Sharing the kinetic energy among the terms of the potential −1/r + r^(3/2) in two dimensions

In the continuum in two dimensions, H = −∇² + V(r) (ħ = 1, mass ½), with V(r) = −1/r + r^(3/2). Bound the lowest level E for |m| = 1, |m| = 2 and |m| = 4 by splitting H into two one-term problems. Errors, in brackets, are relative to the kinetic energy.

Bounds are rounded outwards (lower ones down, upper ones up), and the scaled levels ε are rounded down. Errors come from the printed numbers.

Give each term a share x of T = −∇². The lowest level of a sum is at least the sum of the lowest levels, which by scaling are ε/x for −1/r and x^(3/7) ε for r^(3/2). Each ε is the level for coefficients of unit size. It depends on λ, where the centrifugal term is (λ² − ¼)/r². For −1/r, ε = −1/(1 + 2λ)². Validated node counts bound ε from below in the other cases. The best shares make ⟨T⟩ equal in the pieces' own ground states. Next, λ²/r² can have its own shares y, so that a piece's kinetic part is proportional to x(−d²/dr² − 1/(4r²)) + yλ²/r², and its own λ is λ√(y/x). The best y make the pieces agree on ⟨1/r²⟩ too. Moments are uncertified, as is a piece's slack, which is its energy in the true state minus its lowest level. Errors are measured from the middle of the true level's interval.

For |m| = 1, λ = 1, and the true level has 2.680731 < E < 2.680732, ⟨T⟩ ≈ 1.76 and ⟨1/r²⟩ ≈ 0.960. With ε = −1/9 and 3.49335, equal shares give −0.222 + 2.596, or E ≥ 2.37 (18%), and ⟨T⟩ ≈ 0.444 and 2.22. Shares 0.251 and 0.749 give −0.4427 + 3.0864, or E ≥ 2.643 (2.1%), with ⟨T⟩ ≈ 1.76 and 1.77, and ⟨1/r²⟩ ≈ 1.18 and 0.908. With both kinds of share:
term | x | y | own λ | ε | level | ⟨1/r²⟩ | share of slack
−1/r | 0.13 | 0.34 | 1.6172 | −0.0557713 | −0.42901 | 0.964 | 85%
r^(3/2) | 0.87 | 0.66 | 0.87099 | 3.29371 | 3.10288 | 0.967 | 15%
This sums to E ≥ 2.6738 (0.39%), so y removes 82% of the error. The radial function r exp(−½(r/b)²) has ⟨H⟩ ≈ 2/b² − 0.886227/b + 1.60836b^(3/2). At b = 1.07 that is 1.7469 − 0.8282 + 1.7802, so E ≤ 2.699 (1.0%). The radial function r exp(−½(r/b)^1.7) has ⟨H⟩ ≈ 1.419432/b² − 0.765375/b + 2.083763b^(3/2). At b = 0.899 that is 1.756286 − 0.851363 + 1.776184, so E ≤ 2.68111 (0.022%).

For |m| = 2, λ = 2, and the true level has 4.409031 < E < 4.409032, ⟨T⟩ ≈ 2.31 and ⟨1/r²⟩ ≈ 0.400. With ε = −0.04 and 4.98674, equal shares give −0.080 + 3.705, or E ≥ 3.62 (34%), and ⟨T⟩ ≈ 0.160 and 3.18. Shares 0.131 and 0.869 give −0.3053 + 4.6955, or E ≥ 4.390 (0.82%), with ⟨T⟩ ≈ 2.33 and 2.32, and ⟨1/r²⟩ ≈ 0.466 and 0.394. With both kinds of share:
term | x | y | own λ | ε | level | ⟨1/r²⟩
−1/r | 0.052 | 0.162 | 3.5301 | −0.0153926 | −0.29601 | 0.400
r^(3/2) | 0.948 | 0.838 | 1.8804 | 4.81241 | 4.70352 | 0.401
This sums to E ≥ 4.4075 (0.066%), so y removes 92% of the error. The radial function r² exp(−½(r/b)^1.8) has ⟨H⟩ ≈ 2.328568/b² − 0.59235/b + 2.673012b^(3/2). At b = 1 that is 2.328568 − 0.592350 + 2.673012, so E ≤ 4.40923 (0.0086%).

For |m| = 4, λ = 4, and the true level has 7.378973 < E < 7.378974, ⟨T⟩ ≈ 3.45 and ⟨1/r²⟩ ≈ 0.176. With ε = −1/81 and 7.78024, equal shares give −0.025 + 5.781, or E ≥ 5.75 (47%), and ⟨T⟩ ≈ 0.0494 and 4.95. Shares 0.0598 and 0.9402 give −0.20645 + 7.57733, or E ≥ 7.3708 (0.24%), with ⟨T⟩ ≈ 3.45 and 3.45, and ⟨1/r²⟩ ≈ 0.192 and 0.175. With both kinds of share:
term | x | y | own λ | ε | level | ⟨1/r²⟩
−1/r | 0.02 | 0.0676 | 7.3539 | −0.00405293 | −0.202647 | 0.175
r^(3/2) | 0.98 | 0.9324 | 3.9016 | 7.64725 | 7.581324 | 0.176
This sums to E ≥ 7.37867 (0.0088%), so y removes 96% of the error. The radial function r⁴ exp(−½(r/b)^1.8) has ⟨H⟩ ≈ 3.687197/b² − 0.419131/b + 4.1237249b^(3/2). At b = 1.03 that is 3.475537 − 0.406923 + 4.310677, so E ≤ 7.37930 (0.0095%).